Is there a complete gap above band 5 of a tetragonal lattice with space group P4₂?

An atom in the infinite continuum has H = −∇² + V with

V = 0.8 (cos x + cos y) − (cos x cos z − cos y cos z) + (cos x sin z − cos y sin z) + 1.5 sin x sin y cos z.

The coordinates are the phases bᵢ·r of the cell's reciprocal basis, so ∇² = ∂x² + ∂y² + 0.75∂z², with energies in units of ħ²b₁²/2m. Reciprocal vectors G = (h, j, l) have integer entries, and |G|² = h² + j² + 0.75l². Bound Δ = min E₆(k) − max E₅(k), over the whole Brillouin zone of the primitive cell.

Bounds are rounded outwards (lower ones down, upper ones up), and squared distances are rounded up. Percentages and bounds on Δ come from the printed numbers, unless marked “before rounding” or “by slope”.

Term by term V ≥ −(0.8×2 + 1×2 + 1×2 + 1.5×1) = −7.1, and subdividing the cell proves V ≥ v = −2.83.

Symmetry and time reversal leave 1/8 of the zone, a polyhedron with corners Γ = (0, 0, 0), Z = (0, 0, 1/2), M = (1/2, 1/2, 0), M′ = (1/2, −1/2, 0), A = (1/2, 1/2, 1/2) and A′ = (1/2, −1/2, 1/2), where |k|² ≤ 11/16. Plane waves up to a cutoff give upper bounds. On the rest H(k) ≥ d(G) = (|G| − |k|max)² − 2.83. If every d exceeds 0.8, subtracting Σ V|G⟩⟨G|V/(d − 0.8) over them (Schur) gives a lower matrix, whose levels below 0.8 are lower bounds at every k. Where a coarse search puts the edges, the two matrices give:

G² up to | waves | least d | E₅ at (1/2, −1/2, 1/4) | E₆ at (0, 0, 1/4)
3 | 29 | (√4 − 0.829)² − 2.83 ≈ −1.5 | ≤ 0.640, no lower bound | ≤ 0.322, no lower bound
5.75 | 81 | (√6.75 − 0.829)² − 2.83 ≈ 0.3 | ≤ 0.479, no lower bound | ≤ 0.201, no lower bound
9.75 | 147 | (√10 − 0.829)² − 2.83 ≈ 2.6 | [0.429, 0.451] | [0.1707, 0.1794]
14.75 | 277 | (√15.75 − 0.829)² − 2.83 ≈ 7.0 | [0.44427, 0.44481] | [0.17711, 0.17743]
20 | 455 | (√20.75 − 0.829)² − 2.83 ≈ 11.1 | [0.444510, 0.444527] | [0.177287, 0.177295]

With 455 waves, the symmetry points and corners show that Δ ≤ 0.18 − 0.418 = −0.238:

k | levels for V = 0 | lower bands, roughly | E₅ | E₆
Γ | 0, 3/4 (×2), 1 (×4) | −0.90, −0.59, 0.07, 0.10 | [0.104, 0.105] | [0.179, 0.180]
Z | 3/16 (×2), 19/16 (×8) | −0.78, −0.78, 0.07, 0.16 | [0.157, 0.158] | [0.183, 0.184]
X = (1/2, 0, 0) | 1/4 (×2), 1 (×4) | −0.82, −0.61, −0.30, 0.11 | [0.124, 0.125] | [0.436, 0.437]
R = (1/2, 0, 1/2) | 7/16 (×4), 23/16 (×8) | −0.77, −0.61, −0.46, 0.12 | [0.191, 0.192] | [0.498, 0.499]
M | 1/2 (×4), 5/4 (×8) | −0.61, −0.61, −0.61, −0.05 | [0.208, 0.209] | [0.668, 0.669]
A | 11/16 (×8) | −0.63, −0.57, −0.44, −0.44 | [0.418, 0.419] | [0.732, 0.733]

In between, use that H(k) − |k|² is affine in k. Cut the domain into eight cells and freeze the five lowest states of each centre. Their top Ritz value is at least E₅ and convex in k, so the corners prove E₅ ≤ 1.026:

corners (worst 6 cells) | top Ritz value there
Γ, (1/2, 0, 1/4), (1/2, 0, 1/2), A′ | 0.505, 0.207, 0.329, 1.026
Γ, Z, A, (1/2, 0, 1/2) | 0.437, 0.299, 0.985, 0.324
Γ, (1/2, 0, 1/4), A, (1/2, 0, 1/2) | 0.475, 0.236, 0.954, 0.317
Γ, (1/2, 0, 1/4), M′, A′ | 0.427, 0.412, 0.368, 0.938
Γ, M, A, (1/2, 0, 1/4) | 0.437, 0.389, 0.924, 0.382
Γ, M, M′, (1/2, 0, 1/4) | 0.275, 0.752, 0.774, 0.268

For E₆, cut the domain afresh, and in each cell add to the lower matrix a large multiple of the projector on the centre's five lowest states. That has rank five, so the least eigenvalue μ is still at most E₆. For any point c, μ − |k − c|² is concave in k, so its least value at the corners bounds the whole cell. With rounded entries this gives E₆ ≥ 0.015:

corners (worst 6 cells) | μ there | c | squared distance to c | least difference
Γ, Z, A, (1/2, 0, 1/2) | 0.062, 0.140, 0.412, 0.412 | (0.11, 0.11, 0.15) | 0.042, 0.117, 0.397, 0.257 | 0.015
Γ, (1/2, 0, 1/4), A, (1/2, 0, 1/2) | 0.068, 0.504, 0.393, 0.424 | (0.13, 0.13, 0.13) | 0.047, 0.165, 0.377, 0.257 | 0.016
Γ, M, A, (1/2, 0, 1/4) | 0.117, 0.538, 0.316, 0.347 | (0.18, 0.18, 0.18) | 0.090, 0.230, 0.282, 0.139 | 0.027
Γ, Z, (1/2, 0, 1/2), A′ | 0.102, 0.140, 0.450, 0.343 | (0.15, −0.15, 0.2) | 0.075, 0.113, 0.213, 0.313 | 0.027
Γ, (1/2, 0, 1/4), (1/2, 0, 1/2), A′ | 0.102, 0.516, 0.455, 0.349 | (0.16, −0.16, 0.16) | 0.071, 0.148, 0.228, 0.318 | 0.031
Γ, (1/2, 0, 1/4), M′, A′ | 0.138, 0.331, 0.556, 0.304 | (0.19, −0.19, 0.19) | 0.100, 0.135, 0.220, 0.265 | 0.038

Conversely, E₅ ≥ 0.47529 at about (0.500, 0.500, 0.274) and E₆ ≤ 0.17224 at (0, 0, 23/64), both found by the bisection below, so Δ ≤ −0.30305. The slack is the distance to that, as a share of its size. Now bisect the worst cell repeatedly, each half keeping its parent's bound if that is better. Here the corner values and distances aren't rounded. For comparison, the last column uses only that √(E + 2.83) has slope at most 1 in k, with at least as many cells.

cells | max E₅ ≤ | min E₆ ≥ | Δ ≥ | slack | time | Δ ≥, by slope
3 + 3 | 1.337 | −0.253 | −1.590 | 425% | 1.4 s | −4.587
8 + 8 | 1.026 | 0.020 | −1.006 | 232% | 5.1 s | −3.253
40 + 40 | 0.552 | 0.139 | −0.413 | 36% | 34 s | −1.904
200 + 200 | 0.480 | 0.162 | −0.318 | 4.9% | 170 s | −1.030
800 + 800 | 0.47533 | 0.17215 | −0.30318 | 0.043% | 650 s | −0.636

So −0.30318 ≤ Δ ≤ −0.30305, and the bands overlap. Before rounding, the cutoff's uncertainty in the two levels behind the upper bound makes up 32% of this interval. Discarding the cells whose bounds rule them out puts the maximum within 0.007 of (0.5, 0.5, 0.274) and the minimum within 0.14 of (0, 0, 23/64), up to symmetry, so the overlap is indirect. The symmetry points and corners alone overestimate Δ by at least 0.179 − 0.419 + 0.303 = 0.063.

The same proof at other depths gives:

V scaled by | max E₅ | min E₆ | Δ
0.5 | [0.891, 0.928] | [0.815, 0.834] | [−0.113, −0.057]
1 | [0.47529, 0.47533] | [0.17215, 0.17224] | [−0.30318, −0.30305]
1.5 | [−0.094, −0.092] | [−0.580, −0.572] | [−0.488, −0.478]
2 | [−0.760, −0.757] | [−1.327, −1.326] | [−0.570, −0.566]